A sum of squares for free fermions on two fused pentagons

The c are fermion operators, and n = c†c. There are N particles. Enclose the lowest eigenvalue E₀ of
  (a) H = 2n₃ + 2n₇ − (3c†₁c₂ + 2c†₁c₅ + 3c†₁c₈ + c†₂c₃ + c†₃c₄ + 3c†₄c₅ + 3c†₅c₆ + c†₆c₇ + c†₇c₈ + h.c.); N = 2
  (b) H = −(c†₁c₂ + c†₁c₅ + c†₁c₈ + c†₂c₃ + c†₃c₄ + c†₄c₅ + c†₅c₆ + c†₆c₇ + c†₇c₈ + h.c.); N = 3

Bounds are rounded outwards (lower ones down, upper ones up). Unless stated otherwise, percentages come from the rounded numbers as printed.

(a) The aim is to write the energy as a constant plus squares A†A, whose means cannot be negative. H is unchanged by complex conjugation and the site permutations (1 5)(2 4)(6 8) and (2 8)(3 7)(4 6). Average the ground state over the group that these generate, and write ≃ between operators that then have equal means. Then H ≃ 4n₃ − 24c†₁c₂ − 4c†₁c₅ − 8c†₂c₃. Take
  A₁ = c₁ + c₅ − 11c₇
    A₁†A₁ = n₁ + n₅ + 121n₇ + (c†₁c₅ − 11c†₁c₇ − 11c†₅c₇ + h.c.) ≃ 2n₁ + 121n₃ − 44c†₁c₃ + 2c†₁c₅
  A₂ = 4c₁ + c₂ + c₃ + c₄ − 18c₅ + 25c₆ − 7c₇ + c₈
    A₂†A₂ = 16n₁ + n₂ + n₃ + n₄ + 324n₅ + 625n₆ + 49n₇ + n₈ + (4c†₁c₂ + 4c†₁c₃ + 4c†₁c₄ − 72c†₁c₅ + 100c†₁c₆ − 28c†₁c₇ + 4c†₁c₈ + c†₂c₃ + c†₂c₄ − 18c†₂c₅ + 25c†₂c₆ − 7c†₂c₇ + c†₂c₈ + c†₃c₄ − 18c†₃c₅ + 25c†₃c₆ − 7c†₃c₇ + c†₃c₈ − 18c†₄c₅ + 25c†₄c₆ − 7c†₄c₇ + c†₄c₈ − 450c†₅c₆ + 126c†₅c₇ − 18c†₅c₈ − 175c†₆c₇ + 25c†₆c₈ − 7c†₇c₈ + h.c.) ≃ 340n₁ + 628n₂ + 50n₃ − 920c†₁c₂ + 168c†₁c₃ + 136c†₁c₄ − 144c†₁c₅ − 360c†₂c₃ + 52c†₂c₄ + 52c†₂c₆ + 24c†₂c₇ + 52c†₂c₈ − 14c†₃c₇
  A₃ = 3c†₁ + 2c†₂ + c†₃ + 2c†₄ + 3c†₅ + 2c†₆ + 2c†₈
    A₃†A₃ = 35 − 9n₁ − 4n₂ − n₃ − 4n₄ − 9n₅ − 4n₆ − 4n₈ − (6c†₁c₂ + 3c†₁c₃ + 6c†₁c₄ + 9c†₁c₅ + 6c†₁c₆ + 6c†₁c₈ + 2c†₂c₃ + 4c†₂c₄ + 6c†₂c₅ + 4c†₂c₆ + 4c†₂c₈ + 2c†₃c₄ + 3c†₃c₅ + 2c†₃c₆ + 2c†₃c₈ + 6c†₄c₅ + 4c†₄c₆ + 4c†₄c₈ + 6c†₅c₆ + 6c†₅c₈ + 4c†₆c₈ + h.c.) ≃ 35 − 18n₁ − 16n₂ − n₃ − 48c†₁c₂ − 12c†₁c₃ − 48c†₁c₄ − 18c†₁c₅ − 8c†₂c₃ − 16c†₂c₄ − 16c†₂c₆ − 8c†₂c₇ − 16c†₂c₈
  (Σn − 2) ≃ −2 + 2n₁ + 4n₂ + 2n₃, whose mean is 0
Let W = 3A₁†A₁ + A₂†A₂ + 3A₃†A₃ − 145(Σn − 2), and compare it with the energy term by term:
operator | coefficient in W | in 48H
c†₁c₂ | −920 + 3·(−48) = −1064 | −1152
c†₁c₅ | 3·2 − 144 + 3·(−18) = −192 | −192
c†₂c₃ | −360 + 3·(−8) = −384 | −384
n₃ | 3·121 + 50 + 3·(−1) − 145·2 = 120 | 192
n₁ | 3·2 + 340 + 3·(−18) − 145·2 = 2 | 0
c†₁c₃ | 3·(−44) + 168 + 3·(−12) = 0 | 0
c†₁c₄ | 136 + 3·(−48) = −8 | 0
n₂ | 628 + 3·(−16) − 145·4 = 0 | 0
c†₂c₄ | 52 + 3·(−16) = 4 | 0
c†₂c₆ | 52 + 3·(−16) = 4 | 0
c†₂c₇ | 24 + 3·(−8) = 0 | 0
c†₂c₈ | 52 + 3·(−16) = 4 | 0
c†₃c₇ | −14 | 0
1 | 3·35 − 145·(−2) = 395 | 0
So 48H ≃ W − 395 − 2n₁ + 72n₃ − 88c†₁c₂ + 8c†₁c₄ − 4c†₂c₄ − 4c†₂c₆ − 4c†₂c₈ + 14c†₃c₇. As ⟨W⟩ ≥ 0 and products of n's have means in [0, 1] and the other terms in [−½, ½], E₀ ≥ (−395 − 2 − 44 − 4 − 2 − 2 − 2 − 7)/48 = −229/24 ≥ −9.5417.

For an upper bound, fill the orthogonal orbitals (2, 1, 0, 2, 3, 2, 0, 1) and (4, 3, 0, −2, −2, −2, 0, 3). Then γᵢⱼ = ⟨c†ᵢcⱼ⟩ is the sum of vᵢvⱼ/|v|² over the orbitals v, so γ₁₁ = 12/23, γ₂₂ = γ₈₈ = 11/46, γ₃₃ = γ₇₇ = γ₂₃ = γ₃₄ = γ₆₇ = γ₇₈ = 0, γ₄₄ = γ₆₆ = 6/23, γ₅₅ = 11/23, γ₁₂ = γ₁₈ = γ₄₅ = γ₅₆ = 8/23, γ₁₅ = 2/23. This gives −24·(8/23) − 4·(2/23) = −200/23 from the hopping and 0 from the site terms. So ⟨H⟩ = −200/23 ≤ −8.6956.

Hence −9.5417 ≤ E₀ ≤ −8.6956, a gap of 9.7% of the energy that the trial state gains by hopping (8.696). Numerically (uncertified) E₀ ≈ −8.8230, so the lower bound has 85% of the slack. Of the unrounded lower bound's slack in the ground state, in shares rounded to add up, the squares in turn hold under 1%, 2%, 6%, and the leftover terms 92%.

(b) Average as before. Then H ≃ −8c†₁c₂ − 2c†₁c₅ − 8c†₂c₃. Take
  A₁ = 3c₄ − 5c₅ + 3c₆ + 2c₇
    A₁†A₁ = 9n₄ + 25n₅ + 9n₆ + 4n₇ − (15c†₄c₅ − 9c†₄c₆ − 6c†₄c₇ + 15c†₅c₆ + 10c†₅c₇ − 6c†₆c₇ + h.c.) ≃ 25n₁ + 18n₂ + 4n₃ − 60c†₁c₂ − 20c†₁c₃ + 12c†₂c₃ + 12c†₂c₇ + 18c†₂c₈
  A₂ = 5c₁ − 11c₅ + 18c₆ − 13c₇ + 2c₈
    A₂†A₂ = 25n₁ + 121n₅ + 324n₆ + 169n₇ + 4n₈ − (55c†₁c₅ − 90c†₁c₆ + 65c†₁c₇ − 10c†₁c₈ + 198c†₅c₆ − 143c†₅c₇ + 22c†₅c₈ + 234c†₆c₇ − 36c†₆c₈ + 26c†₇c₈ + h.c.) ≃ 146n₁ + 328n₂ + 169n₃ − 376c†₁c₂ + 156c†₁c₃ + 136c†₁c₄ − 110c†₁c₅ − 520c†₂c₃ + 72c†₂c₄
  A₃ = 2c†₁ + 3c†₂ + 3c†₃ + 3c†₄ + 3c†₅ + c†₆
    A₃†A₃ = 41 − 4n₁ − 9n₂ − 9n₃ − 9n₄ − 9n₅ − n₆ − (6c†₁c₂ + 6c†₁c₃ + 6c†₁c₄ + 6c†₁c₅ + 2c†₁c₆ + 9c†₂c₃ + 9c†₂c₄ + 9c†₂c₅ + 3c†₂c₆ + 9c†₃c₄ + 9c†₃c₅ + 3c†₃c₆ + 9c†₄c₅ + 3c†₄c₆ + 3c†₅c₆ + h.c.) ≃ 41 − 13n₁ − 19n₂ − 9n₃ − 36c†₁c₂ − 30c†₁c₃ − 34c†₁c₄ − 12c†₁c₅ − 36c†₂c₃ − 18c†₂c₄ − 6c†₂c₆ − 6c†₂c₇ − 6c†₂c₈
  (Σn − 3) ≃ −3 + 2n₁ + 4n₂ + 2n₃, whose mean is 0
Let W = 2A₁†A₁ + A₂†A₂ + 4A₃†A₃ − 72(Σn − 3):
operator | in W | in 80H
c†₁c₂ | 2·(−60) − 376 + 4·(−36) = −640 | −640
c†₁c₅ | −110 + 4·(−12) = −158 | −160
c†₂c₃ | 2·12 − 520 + 4·(−36) = −640 | −640
n₂ | 2·18 + 328 + 4·(−19) − 72·4 = 0 | 0
c†₂c₈ | 2·18 + 4·(−6) = 12 | 0
c†₂c₇ | 2·12 + 4·(−6) = 0 | 0
n₁ | 2·25 + 146 + 4·(−13) − 72·2 = 0 | 0
c†₁c₃ | 2·(−20) + 156 + 4·(−30) = −4 | 0
n₃ | 2·4 + 169 + 4·(−9) − 72·2 = −3 | 0
c†₁c₄ | 136 + 4·(−34) = 0 | 0
c†₂c₄ | 72 + 4·(−18) = 0 | 0
c†₂c₆ | 4·(−6) = −24 | 0
1 | 4·41 − 72·(−3) = 380 | 0
So 80H ≃ W − 380 + 3n₃ + 4c†₁c₃ − 2c†₁c₅ + 24c†₂c₆ − 12c†₂c₈. Thus E₀ ≥ (−380 − 2 − 1 − 12 − 6)/80 = −5.0125.

For an upper bound, take the product (unnormalized; a ket lists its sites' occupations, and its own creation operators stand in the order of those sites):
  2|101000⟩ + 4|100100⟩ + 4|100010⟩ + 2|100001⟩ + 2|011000⟩ + 3|010100⟩ + 3|010010⟩ + 2|010001⟩ + 2|001100⟩ + 2|001010⟩ − 2|000101⟩ − 2|000011⟩ on sites 1, 2, 5, 6, 7 and 8, with ⟨c†₁c₂⟩ = 16/41, ⟨c†₁c₅⟩ = ⟨c†₁c₈⟩ = 8/41, ⟨c†₅c₆⟩ = ⟨c†₇c₈⟩ = 7/41, ⟨c†₆c₇⟩ = 33/82
  |10⟩ + |01⟩ on sites 3 and 4, with ⟨c†₃c₄⟩ = 1/2
The blocks are created one after another. Between two of them, hopping has mean 0, and densities are independent. This gives −2·(16/41) − 4·(8/41) − 2·(1/2) − 4·(7/41) − 2·(33/82) = −166/41 from the hopping. So ⟨H⟩ = −166/41 ≤ −4.0487.

Hence −5.0125 ≤ E₀ ≤ −4.0487, a gap of 24% of the energy that the trial state gains by hopping (4.049). Numerically E₀ ≈ −4.7571, so the upper bound has 74% of the slack. The squares hold 11%, 2%, 8%, and the leftover terms 79%.